Exactly solvable pieces for the SU(3) Heisenberg model on the square-octagon lattice with centred squares, J = (1, 1, 1)

SU(3) spins, each with three colours, sit on the infinite square-octagon lattice with centred squares. Its 2D cell has five sites (A1 to A4, B), and A3(0,−1) is A3 shifted by (0,−1) cells. Each cell's ten bonds form three symmetry classes:
class 1, J₁ = 1: A1–A2, A1–A4, A2–A3, A3–A4 (making squares)
class 2, J₂ = 1: A1–A3(0,−1), A2–A4(1,0) (making dimers)
class 3, J₃ = 1: A1–B, A2–B, A3–B, A4–B (spokes, making four-arm stars)
H = Σ J Pᵢⱼ counts each bond once, and Pᵢⱼ swaps two sites' colours. Bound the ground-state energy per site, e.

Decimal bounds are rounded outwards (lower ones down, upper ones up). Gaps and percentages come from the printed numbers.

Let pₖ be the mean of ⟨P⟩ over class k. The classes have 4/5, 2/5 and 4/5 bonds per site, so e = (4/5)p₁ + (2/5)p₂ + (4/5)p₃. An operator inequality on a small piece, averaged over its symmetry copies, constrains p₁, p₂ and p₃ in any state. Minimizing e under such constraints gives a lower bound. A piece's sites are numbered as listed. The sum C of all swaps within a set equals Σ (column − row) over the boxes of its Young diagram, which has at most three rows, and subsets' diagrams combine by the Littlewood–Richardson rule. Diagrams are given by row lengths, in the order of the C terms.

Single bonds allow −1 ≤ p₁, p₂, p₃ ≤ 1, so e ≥ −2, with the optimum p = (−1, −1, −1).

Stars.
(a) On the four-arm star {B, A1, A2, A3, A4}, P₁₂+P₁₃+P₁₄+P₁₅ = C(1…5) − C(2…5) has minimum −2, at [2,2,1] [2,2] (C = −2, 0) and [3,1,1] [3,1] (C = 0, 2), and next −1, at [4,1] [4] (C = 5, 6). Its four bonds of class 3 give 4p₃ ≥ −2, which the last optimum's −4 violates.
(b) The four-arm star {A1, A2, A4, B, A3(0,−1)} has the levels of (a). Its bonds 1–2, 1–3 (class 1), 1–5 (class 2) and 1–4 (class 3) give 2p₁ + p₂ + p₃ ≥ −2, which the last optimum's −4 violates.
By (a) and (b), e = (1/10)(4p₃) + (2/5)(2p₁ + p₂ + p₃) ≥ −1/5 − 4/5 = −1, now at p = (−1/4, −1, −1/2).

Simplices gain nothing, as p = (−1/4, −1, −1/2) still satisfies the one inequality kept for these pieces: p₁ + 2p₃ ≥ −3, from equal weights on the triangle {A1, A4, B}.

Complete multipartite pieces.
(c) On the square {A1, A3, A2, B} (opposite corners first), P₁₃+P₁₄+P₂₃+P₂₄ = C(1…4) − C(3,4) − C(1,2) has minimum −2, at [2,1,1] [2] [1,1] (C = −2, 1, −1) and [2,2] [2] [2] (C = 0, 1, 1), up to swapping like groups of sites, and next 0, for example at [2,1,1] [1,1] [1,1] (C = −2, −1, −1). Its bonds 1–3, 2–3 (class 1) and 1–4, 2–4 (class 3) give 2p₁ + 2p₃ ≥ −2, which the last optimum's −3/2 satisfies.
They gain nothing, as p = (−1/4, −1, −1/2) still satisfies all 3 inequalities kept for these pieces. The others are 4p₁ ≥ −2, from equal weights on the square {A1, A3, A2, A4} (opposite corners first); and 4p₁ + 2p₃ ≥ −3, from equal weights on the complete bipartite graph of 2 + 3 sites {A1, A3, A2, A4, B}.

Pieces with weighted inner bonds gain nothing, as p = (−1/4, −1, −1/2) still satisfies all 22 inequalities kept for these pieces, which aren't listed here.

Trial states give upper bounds.
A group of n sites, antisymmetrized in n colours, has P = −1 inside. Between groups of n and m sites with s colours in common, ⟨P⟩ = s/(nm).
Colour {A1, A2} with 1,2, {A3, A1(0,1)} with 2,3, {A4, B} with 1,3, {A2(0,1), B(0,1)} with 1,2 and {A3(0,1), A4(0,1)} with 1,3, and repeat by (1,1) and (1,−1). Then p₁ = (2 × (−1) + 6 × 1/4)/8 = −1/16, p₂ = (−1 + 3 × 1/4)/4 = −1/16 and p₃ = (2 × (−1) + 6 × 1/4)/8 = −1/16, so e ≤ −1/8 = −0.125.
Colour {A1, A2, A4(1,0)} with 1,2,3, {A3, A4, B} with 1,2,3, {A1(0,1), A4(0,1), B(0,1)} with 1,2,3, {A2(0,1), A3(0,1), A1(0,2)} with 1,2,3 and {A2(0,2), A3(0,2), B(0,2)} with 1,2,3, and repeat by (1,1) and (1,−2). Then p₁ = (5 × (−1) + 7 × 1/3)/12 = −2/9, p₂ = (2 × (−1) + 4 × 1/3)/6 = −1/9 and p₃ = (6 × (−1) + 6 × 1/3)/12 = −1/3, so e ≤ −22/45 < −0.4888.
Random colours have e = 2/3, and the second state gains 52/45 on that.

Each row keeps the pieces above it, except in the last column. Gaps run from the exact fractions above to the −22/45 of the second state, relative to that gain.
pieces added | inequalities kept for these pieces (the strongest for each left side) | e ≥ | gap | e ≥ from these and single bonds
single bonds | 6 | −2.0000 | 131% | −2.0000
stars | 9 | −1.0000 | 44% | −1.0000
simplices | 1 | −1.0000 | 44% | −2.0000
complete multipartite pieces | 3 | −1.0000 | 44% | −1.2000
pieces with weighted inner bonds | 22 | −1.0000 | 44% | −1.2000
The last column also rests on:
  6p₁ + 3p₃ ≥ −5, from weights 3 (2–3, 2–4) and 1 (1–2, 1–3, 1–4) on the braced square {B, A2, A1, A3}
  2p₁ + p₂ + 5p₃ ≥ −4, from weights 2 (3–4, 3–5) and 1 (1–2, 1–3, 1–4, 1–5) on the 5-site piece {A1, A3(0,−1), B, A2, A4}
  for complete multipartite pieces, e = (2/5)p₂ + (2/5)(2p₁ + 2p₃) ≥ −2/5 − 4/5 = −6/5
  for pieces with weighted inner bonds, e = (3/10)p₂ + (1/10)(6p₁ + 3p₃) + (1/10)(2p₁ + p₂ + 5p₃) ≥ −3/10 − 1/2 − 2/5 = −6/5
Of the inequalities kept in all rows together, 27 aren't printed above, as no bound in the table needs them.

So −1.0000 ≤ e ≤ −0.4888. The second state leaves slack 2/3 in (a) and 10/9 in (b). Multiplied by 1/10 and 2/5, that is 13% and 87% of the gap of 23/45. With e ≤ −22/45, single bonds and the lettered inequalities force p₁ ≤ 0.389; p₂ ≤ 0.778; −0.500 ≤ p₃ ≤ 0.778.

Varying J₃ alone also uses:
  2p₁ + p₂ ≥ −2, from equal weights on the three-arm star {A1, A2, A4, A3(0,−1)}
The bound is then a broken line:
J₃ | optimal p | e ≥
0 to 1/2 | (−1/2, −1, 0) | −4/5
1/2 to 2 | (−1/4, −1, −1/2) | −3/5 − (2/5)J₃